Consistent marginals for the spin-1 XXZ two-sublattice chain with a field along z and a staggered field along x

Each cell n ∈ ℤ has spins aₙ and bₙ of length 1 (ħ = 1), and

H = Σₙ [aˣₙbˣₙ + aʸₙbʸₙ + bˣₙaˣₙ₊₁ + bʸₙaʸₙ₊₁ + 0.5 (aᶻₙbᶻₙ + bᶻₙaᶻₙ₊₁ + aˣₙ) − 0.5 (aᶻₙ + bᶻₙ + bˣₙ)].

Bound the ground-state energy per cell, e, by requiring a cluster's density matrix to look translation invariant.

Gaps and percentages come from the printed, rounded numbers, unless stated otherwise.

On the consecutive sites a₁, b₁, a₂, b₂ (written a₁…b₂), sharing each term equally among its copies gives

K = (1/2) (aˣ₁bˣ₁ + aʸ₁bʸ₁ + aˣ₂bˣ₂ + aʸ₂bʸ₂ + bᶻ₁aᶻ₂) + bˣ₁aˣ₂ + bʸ₁aʸ₂ + (1/4) (aᶻ₁bᶻ₁ + aᶻ₂bᶻ₂ + aˣ₁ + aˣ₂) − (1/4) (aᶻ₁ + aᶻ₂ + bᶻ₁ + bᶻ₂ + bˣ₁ + bˣ₂),

whose translates add up to H. The lowest of the 81 levels of K is −3.47362. So e ≥ −3.4737 (bounds are verified and rounded outwards). Averaged over translations, the true state has the same reduced density matrix (marginal) on a₁b₁ and a₂b₂, and minimizing ⟨K⟩ under that condition raises the bound to −3.3752. To see what matters, each row below requires one more operator to have the same mean on all its copies in the cluster. Each was picked for its gain and simplicity, from up to 13 tried at that step.

operator | copies' means in the previous optimal density matrix | e ≥ | part of the full gain so far | lost if only this row is dropped (from unrounded values)
aᶻₙ(bᶻₙ)² | 0.14, −0.03 | −3.4511 | 23% | 0.6%
aˣₙ | −0.94, −0.85 | −3.4314 | 43% | 16%
aʸₙbʸₙ | −0.31, −0.17 | −3.4061 | 69% | under 0.1%
bˣₙ | 0.878, 0.934 | −3.3971 | 78% | 18%
bᶻₙ | 0.08, 0.29 | −3.3831 | 92% | 19%
aᶻₙ | 0.19, 0.11 | −3.3788 | 96% | 6%
(aᶻₙ)² | 0.467, 0.524 | −3.3770 | 98% | 2%

The multipliers of these conditions add terms that cancel between translates. Rounded, they give the certificate

K′ = 0.5 (aˣ₁bˣ₁ + aʸ₁bʸ₁) + 0.5 (aˣ₂bˣ₂ + aʸ₂bʸ₂) + bˣ₁aˣ₂ + bʸ₁aʸ₂ + 0.25 aᶻ₁bᶻ₁ + 0.25 aᶻ₂bᶻ₂ + 0.5 bᶻ₁aᶻ₂ − 0.1 aᶻ₁ − 0.4 aᶻ₂ − 0.4 bᶻ₁ − 0.1 bᶻ₂ − 0.35 aˣ₁ + 0.85 aˣ₂ − 0.75 bˣ₁ + 0.25 bˣ₂ + 0.1 aᶻ₁(bᶻ₁)² − 0.1 aᶻ₂(bᶻ₂)² − 0.05 aʸ₁bʸ₁ + 0.05 aʸ₂bʸ₂ − 0.05 (aᶻ₁)² + 0.05 (aᶻ₂)².

The lowest of the 81 levels of K′ is −3.3774. So e ≥ −3.3774. The last row's −3.3770 uses the multipliers before rounding, and the full −3.3752 uses all the conditions, in separate certificates.

Matrix-product states of bond dimension χ give e ≤ −3.347 (χ = 2), −3.3545 (χ = 4) and −3.3550 (χ = 8 to 32). The best product state found has −3.0714, so the correlation energy is about 0.2836. The table's three lower bounds impose no condition, equal means for the terms of H, and equal marginals. The gap from the third to −3.3550 is given relative to the correlation energy.

best cluster tried of each length | states | no condition | terms of H | marginals | gap | time
a₁b₁a₂ | 27 | −3.487 | −3.487 | −3.487 | 47% | 0.4 s
a₁…b₂ | 81 | −3.4737 | −3.381 | −3.3752 | 7.1% | 0.08 s
a₁…a₃ | 243 | −3.424 | −3.3623 | −3.3614 | 2.3% | 1 s

Hence −3.3614 ≤ e ≤ −3.3550. The lower bound comes from the marginals on a₁…a₃, by a separate certificate that is not printed. On a₁…a₃, operators outside H close 12% of the gap left at −3.3623.

uncertified mean (a selection) | optimum on 4 spins | on 5 | trial state
aˣₙbˣₙ + aʸₙbʸₙ | −1.099 | −1.090 | −1.083
bˣₙaˣₙ₊₁ + bʸₙaʸₙ₊₁ | −1.099 | −1.090 | −1.083
aᶻₙbᶻₙ | −0.172 | −0.162 | −0.161
bᶻₙaᶻₙ₊₁ | −0.172 | −0.162 | −0.161
aᶻₙ | 0.116 | 0.119 | 0.119
bᶻₙ | 0.116 | 0.119 | 0.119
aˣₙ | −0.889 | −0.902 | −0.910
bˣₙ | 0.889 | 0.901 | 0.910

The optimum has entropy under 0.01 bits on a₁…b₂ but 0.56 on a₁b₁, a drop that no translation-invariant state can have. On a₁…a₃ the drop is 0.53 bits.

With coefficient g on O = −aˣₙ + bˣₙ, equal marginals within a₁…a₃ and freshly optimized trial states with χ ≤ 16 give:

g | e ≥ | e ≤ | product state | gap | ⟨O⟩ at the optimum | in the trial state
−0.25 | −2.924 | −2.909 | −2.577 | 4.5% | 1.681 | 1.735
−0.5 | −3.3614 | −3.3550 | −3.0714 | 2.3% | 1.802 | 1.819
−0.75 | −3.8194 | −3.8158 | −3.5666 | 1.4% | 1.856 | 1.864
−1 | −4.2877 | −4.2855 | −4.0624 | 0.99% | 1.888 | 1.892
−1.5 | −5.24160 | −5.24065 | −5.05550 | 0.51% | 1.924 | 1.925